Casimir inequalities for the spin-(½, 1, 1, ½) Heisenberg orthogonal-dimer chain

Each cell n ∈ ℤ has spins aₙ, bₙ, cₙ and dₙ of lengths ½, 1, 1 and ½ (ħ = 1), and

H = Σₙ [aₙ·bₙ + aₙ·cₙ + bₙ·dₙ + cₙ·dₙ + bₙ·cₙ + dₙ·aₙ₊₁].

Bound the ground-state energy per cell, e, in exact rationals by adding angular momenta.

Bounds and percentage ranges are rounded outwards (lower ends down, upper ends up). The gap and percentages come from the printed bounds.

Averaged over n, let x = ⟨aₙ·bₙ + aₙ·cₙ + bₙ·dₙ + cₙ·dₙ⟩/4, y = ⟨bₙ·cₙ⟩ and z = ⟨dₙ·aₙ₊₁⟩, so that e = 4x + y + z. A block here is two groups of spins, with one coupling inside each and one between them. The pairs in a group of total length A add up to [A(A + 1) − Σs(s + 1)]/2, and groups of lengths A ≥ B have a scalar product in [−B(A + 1), AB]. A block's lowest level, averaged over its images under the lattice's symmetries, is a linear inequality on the means, and a linear program combines these.

Single bonds give x ≥ −1, y ≥ −2 and z ≥ −3/4, so e ≥ −4 − 2 − 3/4 = −27/4 = −6.75.

Blocks of three spins:
- (a₁ + b₁ + c₁)² ≥ 3/4 (spin ½ or more) puts its three pairs' sum at or above (3/4 − 3/4 − 2×2)/2, so 2x + y ≥ −2 (the last optimum had −4).
- With b₁ + c₁ of length 0, 1 or 2, 4 a₁·(b₁ + c₁) + b₁·c₁ is at least 0 − 2 = −2, −4 − 1 = −5 or −6 + 1 = −5, so 8x + y ≥ −5 (was −10).
- d₁·(c₁ + a₂) ≥ −½×(3/2 + 1), so x + z ≥ −5/4 (was −7/4).
Then e = (5/6)(2x + y) + (1/6)(8x + y) + (x + z) ≥ −5/3 − 5/6 − 5/4 = −15/4 = −3.75. An optimal point is x = −1/2, y = −1, z = −3/4. Such blocks of four, five or six gain nothing in x, y and z alone.

Bring in the uncoupled p = ⟨bₙ·aₙ₊₁ + cₙ·aₙ₊₁ + dₙ·bₙ₊₁ + dₙ·cₙ₊₁⟩/4, which must cancel in the end:
- With b₁ + c₁ + a₂ of length ½, 3/2 or 5/2, 3 d₁·(b₁ + c₁ + a₂) + b₁·c₁ + b₁·a₂ + c₁·a₂ is at least −9/4 − 2 = −17/4, −15/4 − 1/2 = −17/4 or −21/4 + 2 = −13/4, so 6x + y + 3z + 2p ≥ −17/4.
- With b₁ + c₁ of length 0, 1 or 2, −2 a₂·(b₁ + c₁) + b₁·c₁ is at least 0 − 2 = −2, −1 − 1 = −2 or −2 + 1 = −1, so y − 4p ≥ −2.
Then e = (1/3)(2x + y) + (1/6)(8x + y) + (1/3)(6x + y + 3z + 2p) + (1/6)(y − 4p) ≥ −2/3 − 5/6 − 17/12 − 1/3 = −13/4 = −3.25. An optimal point is x = −1/2, y = −1, z = −1/4, p = 1/4.

All two-group blocks of up to six among seven consecutive spins (ordered a₁, b₁, c₁, d₁, a₂, …), with 11 unknowns, stay at −13/4. The uncoupled p was picked with hindsight, by trying subsets of the means in this program's certificate.

From above, take products of blocks in which two groups at full length are coupled to their least total spin. The projection theorem gives the moments, and a bond between blocks has their product. Periods of 1 and 2 cells were searched.
- Single spins, repeated every cell: point a₁, c₁ up and b₁, d₁ down. Then x = (−2×1/2 + 2×1/2)/4 = 0, y = −1 and z = −1/4, so e ≤ −5/4 = −1.25.
- Pairs, repeated every cell: couple b₁ with c₁ to a singlet, so that ⟨b₁·c₁⟩ = −2; couple d₁ with a₂ to a singlet, so that ⟨d₁·a₂⟩ = −3/4. Then x = 0, y = −2 and z = −3/4, so e ≤ −11/4 = −2.75.
- Up to five spins: nothing lower was found.

Numerically, locally translation-invariant density matrices on 9 spins certify e ≥ −3.0964 (0.8 s for the best cluster tried), and a matrix-product state of bond dimension 32 certifies e ≤ −3.0889 (0.6 s). The gap between the rational bounds −13/4 and −11/4 is 0.500, about 16% of |e| ≈ 3.0889. By the numerical bounds, the rational lower bound's own error is 30 to 33% of that gap.

The matrix-product state has x = −0.4746, y = −1.0000, z = −0.1907 and p = 0.1140 (uncertified). Its excess over −13/4 is the sum of each inequality's slack times its multiplier:

inequality | slack | multiplier | product
2x + y ≥ −2 | 0.0508 | 1/3 | 0.0169
8x + y ≥ −5 | 0.2032 | 1/6 | 0.0339
6x + y + 3z + 2p ≥ −17/4 | 0.0583 | 1/3 | 0.0194
y − 4p ≥ −2 | 0.5440 | 1/6 | 0.0907

These products, from the rounded means, add up to 0.1609.